The Neumann gap of a polyomino of 20 squares

· · A B · ·
· C D E F ·
· G H I · ·
· J K L M ·
N O P Q R S
· · · T · ·

With ∂ψ/∂n = 0 on the boundary of these 20 unit squares, the continuum −∇² has λ₁ = 0. Bound λ₂. Where does the comparison with a graph lose?

Bounds are rounded outwards (lower ones down, upper ones up). Widths come from the printed bounds.

Let m be the mean of ψ on a square. Over adjacent pairs, Σ(m − m′)² ≤ ∫|∇ψ|², and the variance within the squares is at most ∫|∇ψ|²/π². Adding the variances between and within them gives 1/λ₂ ≤ 1/a + 1/π², where a is the gap of the squares' graph Laplacian.

Dropping AD, CG, DH, JK, KL, OP, PQ and QR leaves a tree. Join every pair of squares by its path. By Cauchy–Schwarz, 20/a is at most the largest total length of the paths through one link.

link | smaller side | sizes | each side's summed distances to it | total length
HI | GHJKNOP | 7, 13 | 13, 28 | 7×13 + 13×13 + 7×28 = 456
IL | LMQRST | 6, 14 | 9, 33 | 6×14 + 14×9 + 6×33 = 408
EI | ABCDEF | 6, 14 | 7, 35 | 6×14 + 14×7 + 6×35 = 392
GH | GJNO | 4, 16 | 6, 44 | 4×16 + 16×6 + 4×44 = 336
GJ | JNO | 3, 17 | 3, 60 | 3×17 + 17×3 + 3×60 = 282
LM | MRS | 3, 17 | 3, 50 | 3×17 + 17×3 + 3×50 = 252
JO | NO | 2, 18 | 1, 77 | 2×18 + 18×1 + 2×77 = 208
MR | RS | 2, 18 | 1, 67 | 2×18 + 18×1 + 2×67 = 188
BE | AB | 2, 18 | 1, 53 | 2×18 + 18×1 + 2×53 = 160
DE | CD | 2, 18 | 1, 53 | 2×18 + 18×1 + 2×53 = 160
LQ | QT | 2, 18 | 1, 53 | 2×18 + 18×1 + 2×53 = 160
HK | KP | 2, 18 | 1, 51 | 2×18 + 18×1 + 2×51 = 156
NO | N | 1, 19 | 0, 95 | 19 + 95 = 114
RS | S | 1, 19 | 0, 85 | 19 + 85 = 104
AB | A | 1, 19 | 0, 71 | 19 + 71 = 90
CD | C | 1, 19 | 0, 71 | 19 + 71 = 90
QT | T | 1, 19 | 0, 71 | 19 + 71 = 90
KP | P | 1, 19 | 0, 69 | 19 + 69 = 88
EF | F | 1, 19 | 0, 55 | 19 + 55 = 74

So a ≥ 5/114 and λ₂ ≥ 0.0436. The full Laplacian has the diagonal (2, 2, 2, 4, 4, 1, 3, 4, 3, 3, 4, 4, 2, 1, 3, 3, 4, 3, 1, 1). With 0.23 taken off it, the pivots are 1.77, 1.21, 1.77, 2.38, 2.03, 0.278, 1.90, 1.59, −1.83, 2.87, 4.14, 4.12, 1.53, 0.770, 1.10, 1.55, 2.91, 1.67, 0.170, 0.0099. Only I's is negative, so a > 0.23 and λ₂ ≥ 0.224. From above, try a bilinear ψ with these corner values:

  ·   · −19 −19 −20   ·   ·
  · −12 −15 −17 −18 −17   ·
  ·  −9  −9 −10 −13 −18   ·
  ·  −2  −2   0   5  13   ·
  7   5   5   8  13  17  21
  6   7   8  13  16  19  21
  ·   ·   ·  17  16   ·   ·

Summed from A to T, ∫|∇ψ|² = (64 + 30 + 144 + 268 + 244 + 84 + 294 + 444 + 1246 + 294 + 376 + 534 + 448 + 12 + 40 + 196 + 196 + 112 + 64 + 46)/6 = 856, ∫ψ² = (11056 + 12336 + 4626 + 5986 + 7690 + 9834 + 1236 + 1212 + 1336 + 228 + 460 + 1788 + 5404 + 1410 + 1426 + 2698 + 5722 + 9562 + 13720 + 8668)/36 = 5911/2 and ∫ψ = 5/4. Without its mean, ψ gives λ₂ ≤ 0.290. On triangles of diameter h, Crouzeix–Raviart elements with Liu's correction, and conforming linear ones, give these lower and upper bounds:

h | edges | lower | upper | width/upper | time
1 | 133 | 0.244 | 0.291 | 16% | 8 ms
1/2 | 506 | 0.256 | 0.275 | 6.9% | 20 ms
1/4 | 1972 | 0.2615 | 0.2685 | 2.6% | 40 ms
1/8 | 7784 | 0.2635 | 0.2663 | 1.1% | 0.4 s (also bounding λ₃ to λ₆)

Test each step on an accurate normalized trial state, of energy 0.2649 (uncertified). Its Σ(m − m′)² is 0.228, which is 86% of that energy. Its means carry 97.9% of the norm, and their Rayleigh quotient on the graph is 0.233, against a ≈ 0.231. The largest jumps in m are 0.20 at IL, 0.17 at EI, 0.15 at HK and 0.13 at DH.